Contact forces on a line: energy bounds for AAB, AAC and AABC with masses 6 : 6 : 1

Particles on a continuous line, at zero total momentum, have H = Σpᵢ²/2mᵢ − Σgᵢⱼ δ(xᵢ − xⱼ), with ħ = 1, masses m_A = 6, m_B = 6 and m_C = 1, and couplings g_AA = 2, g_AB = 4, g_AC = 1 and g_BC = 1. Like particles are bosons. Bound the bottom E of the spectrum of AAB, AAC and AABC, and test its stability.

Bounds given as decimals are rounded outwards (lower ones down, upper ones up), and decimal values of ε down. Percentages come from the printed numbers.

Pairs. If the kinetic energy is shared out as Σaᵢⱼpᵢⱼ², with pᵢⱼ conjugate to xᵢ − xⱼ, each attractive pair contributes at least −g²/4a. With μ the reduced mass, the naive a = 1/[2μ(N − 1)], for N particles, drops the pairs' overall motion, and Hall and Post's a = (mᵢ + mⱼ)/(2μΣm) does not. Their optimized version also mixes spectators' momenta into each pᵢⱼ (particles are numbered alphabetically). Percentages are gaps to the best upper bound, relative to its size.
For AAB, the attractive pairs AA and AB get a = (1/12, 1/12) and E ≥ −12 + 2 × (−48) = −108 (57%), or a = (1/9, 1/9) and E ≥ −9 + 2 × (−36) = −81 (18%). With p₁₂ = (p₁ − p₂)/2 and p₁₃ = (p₁ − p₃)/2 − (1/9)p₂, the shares can be a = (0.06986, 0.1296), rounded down, and E ≥ −76.05 (11%).
For AAC, the attractive pairs AA and AC get a = (1/12, 7/24) and E ≥ −12 + 2 × (−6/7) = −96/7 (80%), or a = (2/13, 49/156) and E ≥ −13/2 + 2 × (−39/49) = −793/98 (6.2%). With p₁₂ = (p₁ − p₂)/2 and p₁₃ = (p₁ − p₃)/2 + (11/24)p₂, the shares can be a = (0.16568, 0.28248), rounded down, and E ≥ −7.806 (2.5%).
For AABC, the attractive pairs AA, AB, AC and BC get a = (1/18, 1/18, 7/36, 7/36) and E ≥ −18 + 2 × (−72) + 2 × (−9/7) − 9/7 = −1161/7 (129%), or a = (2/19, 2/19, 49/228, 49/228) and E ≥ −19/2 + 2 × (−38) + 2 × (−57/49) − 57/49 = −8721/98 (23%). With p₁₂ = (p₁ − p₂)/2, p₁₃ = (p₁ − p₃)/2 − (3/28)p₂ − (1/28)p₄, p₁₄ = (p₁ − p₄)/2 + (210/437)p₂ + (211/437)p₃ and p₃₄ = (p₃ − p₄)/2 + (423/872)(p₁ + p₂), the shares can be a = (0.07157, 0.1288, 0.1802, 0.1794), rounded down, and E ≥ −80.26 (11%).

Orderings. Cut space into the orderings of the particles, and split each contact's g into shares y and y′ for the two orderings that meet there. In one ordering, give the particles numbers u that step up by y from left to right. Completing the squares |∂ᵢΨ + 2mᵢuᵢΨ|², with Σmu shifted to 0, absorbs those shares and leaves the energy ε = −2[Σmu² − (Σmu)²/Σm], so E ≥ min ε. One choice is y = g/2. Another is Barta's, 2mᵢuᵢ = −∂ᵢ ln ψ for ψ = exp(−Σκᵢⱼ|xᵢ − xⱼ|) with κ = μg, and then ε is ψ's local energy. Mirror images are counted together.
For AAB, κ = 6 (AA) and 12 (AB).
ordering | ε for y = g/2 | 2mu from ψ | its ε
AAB | −56 | −18, −6, 24 | −78
ABA | −96 | −18, 0, 18 | −54
Halving is limited by ABA, where u = (0, 2, 4) and E ≥ −2[120 − 36²/18] = −96 (40%). Barta's choice is limited by AAB, and gives E ≥ −78 (14%).
For AAC, κ = 6 (AA) and 6/7 (AC).
ordering | ε for y = g/2 | 2mu from ψ | its ε
AAC | −102/13 | −48/7, 36/7, 12/7 | −372/49
ACA | −6 | −48/7, 0, 48/7 | −384/49
Halving is limited by AAC, where u = (0, 1, 3/2) and E ≥ −2[33/4 − (15/2)²/13] = −102/13 (3.0%). Barta's choice is limited by ACA, and gives E ≥ −384/49 (2.9%).
For AABC, κ = 6 (AA), 12 (AB), 6/7 (AC) and 6/7 (BC).
ordering | ε for y = g/2 | 2mu from ψ | its ε
AABC | −1233/19 | −132/7, −48/7, 162/7, 18/7 | −3993/49
AACB | −465/19 | −132/7, −48/7, 6/7, 174/7 | −4185/49
ABAC | −2049/19 | −132/7, −6/7, 120/7, 18/7 | −2817/49
ABCA | −1089/19 | −132/7, −6/7, 6/7, 132/7 | −2925/49
ACAB | −1089/19 | −132/7, −6/7, −36/7, 174/7 | −4101/49
BAAC | −1185/19 | −174/7, 36/7, 120/7, 18/7 | −3993/49
Halving is limited by ABAC, where u = (0, 2, 4, 9/2) and E ≥ −2[561/4 − (81/2)²/19] = −2049/19 (49%). Barta's choice is limited by AACB, and gives E ≥ −4185/49 (18%).

Best shares. Maximizing min ε, with y + y′ ≥ g at each contact, is a convex problem, whose solution is rounded here. The last column compares its multipliers with the orderings' probabilities in the best one-term trial state shown below, each rounded so that they add up to 1. For AAB:
ordering | y | ε | probability
AAB | 1, 2.305 | −68.95 | 0.644 / 0.623
ABA | 1.695, 1.695 | −68.96 | 0.356 / 0.377
So E ≥ −68.96, and with six decimals in y, E ≥ −68.95 (0.39%, 0.05 s).
For AAC:
ordering | y | ε | probability
AAC | 1, 0.437 | −7.621 | 0.887 / 0.889
ACA | 0.563, 0.563 | −7.608 | 0.113 / 0.111
So E ≥ −7.621, and with six decimals in y, E ≥ −7.61933 (0.0021%, 0.01 s).
For AABC:
ordering | y | ε | probability
AABC | 1, 2.31, −0.5 | −72.75 | 0.286 / 0.272
AACB | 1, 0.88, 1.5 | −72.69 | 0.033 / 0.031
ABAC | 1.69, 1.69, −0.2 | −72.76 | 0.313 / 0.341
ABCA | 1.77, 0.5, 1.2 | −72.78 | 0.044 / 0.048
ACAB | 1.07, 0.12, 2.23 | −72.76 | 0.040 / 0.038
BAAC | 2.31, 1, −0.07 | −72.71 | 0.284 / 0.270
So E ≥ −72.78, and with six decimals in y, E ≥ −72.74 (0.33%, 0.03 s).

Upper bounds. The state exp(−Σ c × gap between neighbours) is continuous if each rate c depends only on the two groups that the gap separates, and an ordering then has weight Π1/c, as does its mirror image.
For AAB, ψ has c = 18 (A|AB) and 24 (B|AA), and the weighted mean of its ε gives E ≤ −342/5. Rates (19, 23) give −68.57, and a sum of six such terms gives −68.68 (0.2 s).
For AAC, ψ has c = 48/7 (A|AC) and 12/7 (C|AA), and the weighted mean of its ε gives E ≤ −160/21. A sum of six such terms gives −7.61917 (0.01 s).
For AABC, ψ has c = 132/7 (A|ABC), 174/7 (B|AAC), 18/7 (C|AAB), 180/7 (AA|BC) and 138/7 (AB|AC), and the weighted mean of its ε gives E ≤ −72.19. Rates (19, 24, 2.7, 25, 20) give −72.36, and a sum of six such terms gives −72.50 (5.0 s).

Result. The same method bounds the fragments, whose energies are the break-up thresholds. For AAB, −68.95 ≤ E ≤ −68.68. The thresholds obey E(AB) ≥ −24 and E(AA) ≥ −6, so AAB is stable by at least 44. For AAC, −7.61933 ≤ E ≤ −7.61917. The thresholds obey E(AA) ≥ −6 and E(AC) ≥ −3/7, so AAC is stable by at least 1.6. For AABC, −72.74 ≤ E ≤ −72.50. The thresholds obey E(AAB) ≥ −68.95, E(ABC) ≥ −25.72, E(AC) + E(AB) ≥ −24.43 and E(AAC) ≥ −7.62, and the rest are no lower than the last, so AABC is stable by at least 3.5.